Is there a gap in a weighted Motzkin chain?

Each site of an infinite chain has the states |0⟩, |u⟩, |d⟩, and H = Σhᵢ, where hᵢ acts on 2 consecutive sites as P₁ + P₂ + P₃, with orthogonal projectors on
P₁: |0u⟩ − 4|u0⟩
P₂: |d0⟩ − 4|0d⟩
P₃: |00⟩ − 3|ud⟩
Bound Δ, the infimum of the positive spectrum over all finite defects and domain walls between zero-energy states.

All bounds are rounded outwards (lower ones down, upper ones up). The percentage width comes from the printed bounds.

The moves conserve the count N(u) − N(d). Up to period 3, the repeating patterns on which no term acts are u and d.

Upper bounds. H maps a finite defect in such patterns only to other shapes and positions of it, and any positive level among these is at least Δ (z is the Bloch phase per step, tried at ±1). A search of hundreds of defects for low levels gave these examples:
- …uuu 0 uuu… only hops, in steps of 1. On it 17H = 17 − 4z − 4z⁻¹. At z = 1 this is 9/17.
- …ddd 0dd0u0 uuu… reaches more than 1000 shapes. Keeping 3, 10, 40, 200, 1000 of them, always adding the narrowest neighbour (widths up to 6, 6, 6, 8, 12), and minimizing ⟨H²⟩/⟨H⟩, which ignores zero modes, gives Δ ≤ 1.38, 0.857, 0.525, 0.508, 0.506.

On 3 sites, h₁+h₂ splits the strings on which it acts into connected classes:
000 0ud u0d ud0: [[34,−51,0,−51], [−51,163,−40,0], [0,−40,320,−40], [−51,0,−40,163]]/170, eigenvalues 0, 163/170, 177/170, 2
00u 0u0 u00 uud udu (and 1 more with this spectrum): [[27,−40,0,0,−51], [−40,170,−40,0,0], [0,−40,177,−51,0], [0,0,−51,153,0], [−51,0,0,0,153]]/170, characteristic polynomial x(14450x⁴ − 57800x³ + 84455x² − 53310x + 12213), eigenvalues 0, 0.610, 0.940, 1.06, 1.39
0uu u0u uu0 (and 1 more with this spectrum): [[1,−4,0], [−4,17,−4], [0,−4,16]]/17, eigenvalues 0, 13/17, 21/17
0du d0u du0: [[16,−4,0], [−4,2,−4], [0,−4,16]]/17, eigenvalues 0, 16/17, 18/17

A short certificate, checked exactly, is M = {h₁,h₂} + ΣᵢΣ_P aᵢ(P) Pᵢ ≥ 0, where h = ΣP:
projector | a₁, a₂ | 1 − Σa
P₁ | 0.5, 0.25 | 0.25
P₂ | 0.25, 0.5 | 0.25
P₃ | 0.37, 0.38 | 0.25
The anticommutators have total weight 1 at distance 1, as in H², and farther terms commute and have products ≥ 0. So the translates of M add up to at most H² − 0.25H, and Δ ≥ 0.25.

Lower bounds. Let εₘ be the least nonzero level of m consecutive terms with open ends. Terms more than 1 apart commute, so their products are ≥ 0, and ‖h‖ ≤ 1. Squaring the block and adding its translates, as Knabe did, then gives Δ ≥ (mεₘ − 1)/(m − 1). Gosset and Mozgunov's weights j(m + 1 − j) on the terms give (28/27)(ε₆ − 3/28) at m = 6. More flexibly, a semidefinite program makes Σᵢⱼhᵢhⱼ/(m − |i − j|) − γΣhᵢ/m + Y⊗1 − 1⊗Y ≥ 0 on the block, where Y acts on the excited states of m − 1 terms, within each class of strings that they connect. Over all translates Y cancels and only distant products are missing, so H² ≥ γH and Δ ≥ γ.
m | largest matrix | εₘ ≥ | in the class of | Knabe | Gosset–Mozgunov | unknowns in Y | γ | seconds
2 | 5 | 0.6104 | 00u | 0.2208 | 0.2208 | 3 | 0.259 | 0.04
3 | 12 | 0.5218 | 000u | 0.2827 | 0.308 | 35 | 0.408 | 0.07
4 | 30 | 0.4829 | 0000u | 0.310 | 0.336 | 300 | 0.414 | 0.2
5 | 76 | 0.4621 | 00000u | 0.327 | 0.349 | 2394 | 0.415 | 4
6 | 196 | 0.4497 | 000000u | 0.339 | 0.355 | – | not run | 0.2

What mattered at m = 4. Each version of that inequality is limited by a worst block state (uncertified), whose products at distance 0, 1, … add up to about the best γ, in units of its energy. With Y = 0 it has 14, 36, 36, 14% of its energy on successive terms (averaged over degenerate states), whereas Y forces equal shares.
version | % of its energy in the leading parts of h | products by distance | γ
Y = 0 | P₁: 39, P₂: 39, P₃: 22 | 1.000, −0.694, 0.008, 0.0001 | 0.314
no products beyond distance 1 | P₁: 39.5, P₂: 39.5, P₃: 21.0 | 1.000, −0.613 | 0.387
full | P₁: 41, P₂: 41, P₃: 19 (100% in all before rounding) | 1.000, −0.593, 0.008, 0.0001 | 0.414

So 0.415 ≤ Δ ≤ 0.506, a width of 18% of the upper bound.